²⁹Mg in Elliott's model with Majorana exchange, spin–orbit coupling and pairing: Casimir bounds

²⁹Mg is modelled as four protons and nine neutrons in the sd shell, a finite basis of six oscillator orbitals, outside ¹⁶O. In MeV,
H = −0.02 Q·Q − 0.2 M − Σl·s − 0.2 P,
where Q = Σ √(16π/5) r²Y₂ is Elliott's quadrupole operator within the shell (oscillator length 1), M sums the exchange of positions over all pairs, Σl·s is the spin–orbit coupling, and P is isovector pairing, which has the eigenvalue 6 on one fully coherent L = S = 0 pair. Bound the ground-state energy E.

Bounds are rounded outwards (lower ones down, upper ones up). Gaps come from the printed numbers.

E is at least the sum of the terms' separate minima, which group theory bounds. Q·Q = 4C − 3L(L + 1) ≤ 4C, with the SU(3) Casimir C = λ² + μ² + λμ + 3λ + 3μ. The orbital symmetry is a Young diagram of 13 boxes, with at most four columns (for the four spin–isospin states), the first two holding at least 9. Its greatest C comes from giving its rows to orbitals (n_z, n_x, n_y) in an extreme order, with λ = Σ(n_z − n_x) and μ = Σ(n_x − n_y). For [4 4 2 2 1],
4·(2,0,0) + 4·(1,1,0) + 2·(1,0,1) + 2·(0,2,0) + (0,1,1) = (14, 9, 3), so (λ, μ) = (5, 6) and C = 124.
M is fixed by the diagram, as pairs in a row minus pairs in a column: 14 − 18 = −4.
The best eight of the twelve diagrams are:
diagram | quanta | (λ, μ) | C | M | −0.08 C − 0.2 M
[4 4 2 2 1] | (14, 9, 3) | (5, 6) | 124 | −4 | −9.12
[4 3 3 2 1] | 4·(2,0,0) + 3·(1,1,0) + 3·(0,2,0) + 2·(1,0,1) + (0,1,1) = (13, 10, 3) | (3, 7) | 109 | −6 | −7.52
[4 4 2 1 1 1] | 4·(2,0,0) + 4·(1,1,0) + 2·(1,0,1) + (0,2,0) + (0,1,1) + (0,0,2) = (14, 7, 5) | (7, 2) | 94 | −7 | −6.12
[4 3 3 1 1 1] | 4·(2,0,0) + 3·(1,1,0) + 3·(1,0,1) + (0,2,0) + (0,1,1) + (0,0,2) = (14, 6, 6) | (8, 0) | 88 | −9 | −5.24
[4 3 2 2 2] | 4·(2,0,0) + 3·(1,1,0) + 2·(1,0,1) + 2·(0,2,0) + 2·(0,1,1) = (13, 9, 4) | (4, 5) | 88 | −9 | −5.24
[3 3 3 3 1] | 3·(2,0,0) + 3·(1,1,0) + 3·(1,0,1) + 3·(0,2,0) + (0,1,1) = (12, 10, 4) | (2, 6) | 76 | −10 | −4.08
[4 3 2 2 1 1] | 4·(2,0,0) + 3·(1,1,0) + 2·(1,0,1) + 2·(0,2,0) + (0,1,1) + (0,0,2) = (13, 8, 5) | (5, 3) | 73 | −11 | −3.64
[3 3 3 2 2] | 3·(2,0,0) + 3·(1,1,0) + 3·(0,2,0) + 2·(1,0,1) + 2·(0,1,1) = (11, 11, 4) | (0, 7) | 70 | −12 | −3.2

Next, l·s is 1 in d5/2, 0 in s1/2 and −3/2 in d3/2. Filling in that order with protons and with neutrons, Σl·s ≤ [4·1] + [6·1 + 2·0 + 1·(−3/2)] = 17/2. The SO(5) quasi-spin Casimir gives P = (13 − v)(17 − v)/8 + [t(t + 1) − T(T + 1)]/2, when v nucleons of isospin t are unpaired. For T ≥ 5/2, its greatest values are 20 at (v, t, T) = (1, 1/2, 5/2), 33/2 at (1, 1/2, 7/2), 15 at (3, 3/2, 5/2), 27/2 at (3, 1/2, 5/2) and 12 at (1, 1/2, 9/2). Together, E ≥ −9.12 − 1·(17/2) − 0.2·20 = −21.62 MeV.

The density-matrix conditions DQG (⟨O†O⟩ ≥ 0 for O quadratic in the nucleon operators) and T1, T2 (⟨O†O + OO†⟩ ≥ 0 for cubic O), averaged over isospin with ⟨T²⟩ ≥ 35/4, treat the terms together. The caps Q·Q ≤ 496, M ≤ −4, Σl·s ≤ 17/2 and P ≤ 20 can be added to them. Gaps to the best upper bound are shares of the quadrupole energy's cap, 9.92 MeV, and the relaxations' means are uncertified.
method | bound | gap | ⟨Q·Q⟩ | ⟨M⟩ | ⟨Σl·s⟩ | ⟨P⟩ | time
separate minima | ≥ −21.62 | 74% | – | – | – | – | –
DQG | ≥ −22.45 | 83% | 826.24 | −0.14 | 1.52 | 22.14 | 70 ms
DQG, caps | ≥ −19.13 | 49% | 496.00 | −4.00 | 6.37 | 18.20 | 50 ms
DQG, T1, T2 | ≥ −17.12 | 29% | 462.27 | −3.38 | 5.27 | 16.38 | 0.7 s
DQG, T1, T2, caps | ≥ −17.05 | 28% | 451.45 | −4.00 | 5.58 | 16.17 | 0.7 s
Hartree–Fock | ≤ −12.44 | – | 302.08 | −6.38 | 6.08 | 7.98 | 0.2 s
diagonalization | ≤ −14.23 | – | 379.94 | −5.32 | 5.26 | 12.19 | 1 s

The DQG optimum exceeds Q·Q's cap by 330.24, M's cap by 3.86 and P's cap by 2.14. Adding one cap alone raises its bound to −19.38 for Q·Q, −20.82 for M and −22.16 for P, and the other changes nothing to these digits. With T1 and T2, the optimum exceeds M's cap by 0.62. Bounding only the mean of T² admits states of lower isospin, for which these caps needn't hold. In the best trial state, the terms fall short of their caps by 0.02·(496 − 379.94) ≈ 2.32 MeV (Q·Q), 0.2·(−4 − (−5.32)) ≈ 0.26 MeV (M), 1·(8.5 − 5.26) ≈ 3.24 MeV (Σl·s) and 0.2·(20 − 12.19) ≈ 1.56 MeV (P). In all, −17.05 ≤ E ≤ −14.23 MeV, with the lower bound from the row for DQG, T1, T2 and caps, whose own certificate isn't printed.